Handy–Bessis bounds for the potential 5/r − r² inside a hard wall at r = 2 (three dimensions, ℓ = 0)

A particle in three dimensions has H = ½p² + V(r) inside a hard wall at r = 2, with V = 5/r − r² and ħ = m = 1. Its angular momentum is ℓ = 0. Bound the lowest level of this sector, E₀.

Bounds, including derived ones, are rounded outwards (lower ones down, upper ones up). Widths and widening factors come from the printed numbers.

The reduced radial function u obeys −0.5u″ + Uu = Eu, with U = V, and vanishes at the origin like r. The lowest state has no node, so μₜ = ∫rᵗ Gu dr, with G = r, are the moments of a positive measure. For a test function Gh, (H − E)Gh = GR with
  R = −0.5h″ − r⁻¹h′ + (−r² + 5r⁻¹ − E)h.
At E = E₀, ∫GRu dr = −σh(2), where σ = 0.5r |u′| at r = 2. Taking h = rᵗ gives
  −μₜ₊₂ − Eμₜ + 5μₜ₋₁ − 0.5t(t + 1)μₜ₋₂ + σ·2ᵗ = 0
With μ₀ = 1, in terms of E, μ₁, μ₋₁ and μ₂,
  σ = E − 5μ₋₁ + μ₂
  μ₃ = 5 + 2E − Eμ₁ − 11μ₋₁ + 2μ₂
  μ₄ = −3 + 4E + 5μ₁ − 20μ₋₁ + 4μ₂ − Eμ₂
  μ₅ = 3E − 2E² − 6μ₁ + E²μ₁ − 40μ₋₁ + 11Eμ₋₁ + 13μ₂ − 2Eμ₂

Their Hankel matrix must be positive, also when weighted by 2r⁻¹ − 1. For instance,
  μ₁μ₃ − μ₂² = 5μ₁ + 2Eμ₁ − Eμ₁² + 2μ₁μ₂ − 11μ₁μ₋₁ − μ₂² ≥ 0
  μ₂μ₄ − μ₃² = −25 − 20E − 4E² + 10Eμ₁ + 4E²μ₁ − 23μ₂ − 4Eμ₂ + 110μ₋₁ + 44Eμ₋₁ − E²μ₁² + 5μ₁μ₂ + 4Eμ₁μ₂ − 22Eμ₁μ₋₁ − Eμ₂² + 24μ₂μ₋₁ − 121μ₋₁² ≥ 0
Where that fails, some h has R > 0 and is not negative at a wall, which the integral above forbids at E₀. At E = 2.7,
  h = −r² + r + 2.03
  h′ = −2r + 1
  h″ = −2
  R = r⁴ − r³ + 0.67r² − 7.7r + 2.519 + 9.15r⁻¹
R is positive for 0 < r < 2, with minimum 0.087 at r ≈ 1.62. As h > 0 too, the local energy E + R/h exceeds E, and E₀ > 2.7 (Barta).
At E = 4.17,
  h = r⁶ + 10r⁵ − 60r⁴ + 74r³ − 10r² + 7.4r + 9.24
  h′ = 6r⁵ + 50r⁴ − 240r³ + 222r² − 20r + 7.4
  h″ = 30r⁴ + 200r³ − 720r² + 444r − 20
  R = −r⁸ − 10r⁷ + 55.83r⁶ − 110.7r⁵ + 289.2r⁴ − 765.98r³ + 1002.46r² − 524.858r + 28.4692 + 38.8r⁻¹
R is positive for 0 < r < 2, with minimum 0.10 at r ≈ 1.44. Also h > 0, so E₀ > 4.17.
At E = 5.3,
  h = −r⁴ + 5r³ − 7r² + 1.7r + 0.61
  h′ = −4r³ + 15r² − 14r + 1.7
  h″ = −12r² + 30r − 14
  R = r⁶ − 5r⁵ + 12.3r⁴ − 33.2r³ + 71.49r² − 74.01r + 26.267 + 1.35r⁻¹
R is positive for 0 < r < 2. Here h(2) = 0.01, and h changes sign at r ≈ 0.628 and just inside the wall. Kept only where h < 0, so that hR < 0, the test function is a trial state of energy below E, so E₀ < 5.3.
At E = 4.32,
  h = −r⁶ − 100r⁵ + 500r⁴ − 744r³ + 436r² − 275r + 22.1
  h′ = −6r⁵ − 500r⁴ + 2000r³ − 2232r² + 872r − 275
  h″ = −30r⁴ − 2000r³ + 6000r² − 4464r + 872
  R = r⁸ + 100r⁷ − 495.68r⁶ + 1171r⁵ − 3075r⁴ + 7489.08r³ − 10625.62r² + 7832r − 2778.472 + 385.5r⁻¹
R is positive for 0 < r < 2, with minimum 0.29 at r ≈ 1.74. Here h(2) = 0.1, and h changes sign at r ≈ 0.0917 and just inside the wall, so E₀ < 4.32.
The table has the best bounds found as more moments are used, each with an exactly checked h. Diagonalization guides the search for E. The interval's width is relative to the first excitation energy in this sector, E₁ − E₀ ≈ 5.90.

moments up to | matrix size | E₀ | width | seconds
r² | 2 | ≥ −1.6 | — | 0.02
r⁴ | 3 | ≥ 3.1 | — | 0.03
r⁶ | 4 | [3.97, 5.1] | 0.19 | 0.03
r⁸ | 5 | [4.19, 4.306] | 0.020 | 0.03
r¹⁰ | 6 | [4.2664, 4.2683] | 3.2×10⁻⁴ | 0.04
r¹² | 7 | [4.26713, 4.26753] | 6.8×10⁻⁵ | 0.04
r¹⁴ | 8 | [4.267276, 4.2672892] | 2.2×10⁻⁶ | 0.06
r¹⁶ | 9 | [4.26728400, 4.26728429] | 4.9×10⁻⁸ | 0.07

With moments up to r⁸: leaving out the matrix weighted by 2r⁻¹ − 1 widens the interval to [4.10, 4.34], by a factor of 2.1.

Let E* be the lowest level for ℓ = 1. With test functions r² h, and now μₜ = ∫rᵗ r² u dr and σ = 0.5r² |u′| at r = 2,
  R = −0.5h″ − 2r⁻¹h′ + (−r² + 5r⁻¹ − E)h
  −μₜ₊₂ − Eμₜ + 5μₜ₋₁ − 0.5t(t + 3)μₜ₋₂ + σ·2ᵗ = 0
  σ = E − 5μ₋₁ + μ₂
  μ₃ = 5 + 2E − Eμ₁ − 12μ₋₁ + 2μ₂
  μ₄ = −5 + 4E + 5μ₁ − 20μ₋₁ + 4μ₂ − Eμ₂
At E = 4.8,
  h = r⁴ − 5r³ + 7.6r² − 4.04r + 1.681
  h′ = 4r³ − 15r² + 15.2r − 4.04
  h″ = 12r² − 30r + 15.2
  R = −r⁶ + 5r⁵ − 12.4r⁴ + 33.04r³ − 77.161r² + 102.392r − 66.2688 + 16.485r⁻¹
R is positive for 0 < r < 2, with minimum 0.0043 at r ≈ 1.44. Also h > 0, so E* > 4.8.
At E = 5.1,
  h = −r⁴ + 4.5r³ − 5.1r² + 0.1r + 0.205
  h′ = −4r³ + 13.5r² − 10.2r + 0.1
  h″ = −12r² + 27r − 10.2
  R = r⁶ − 4.5r⁵ + 10.2r⁴ − 28.05r³ + 62.305r² − 66.51r + 24.9545 + 0.825r⁻¹
R is positive for 0 < r < 2, with minimum 0.018 at r ≈ 1.19. Here h(2) = 0.005, and h changes sign at r ≈ 0.236 and just inside the wall, so E* < 5.1.
Moments up to r¹⁶ put E* in [4.90863552, 4.90863562], and E* − E₀ in [0.64135123, 0.64135162].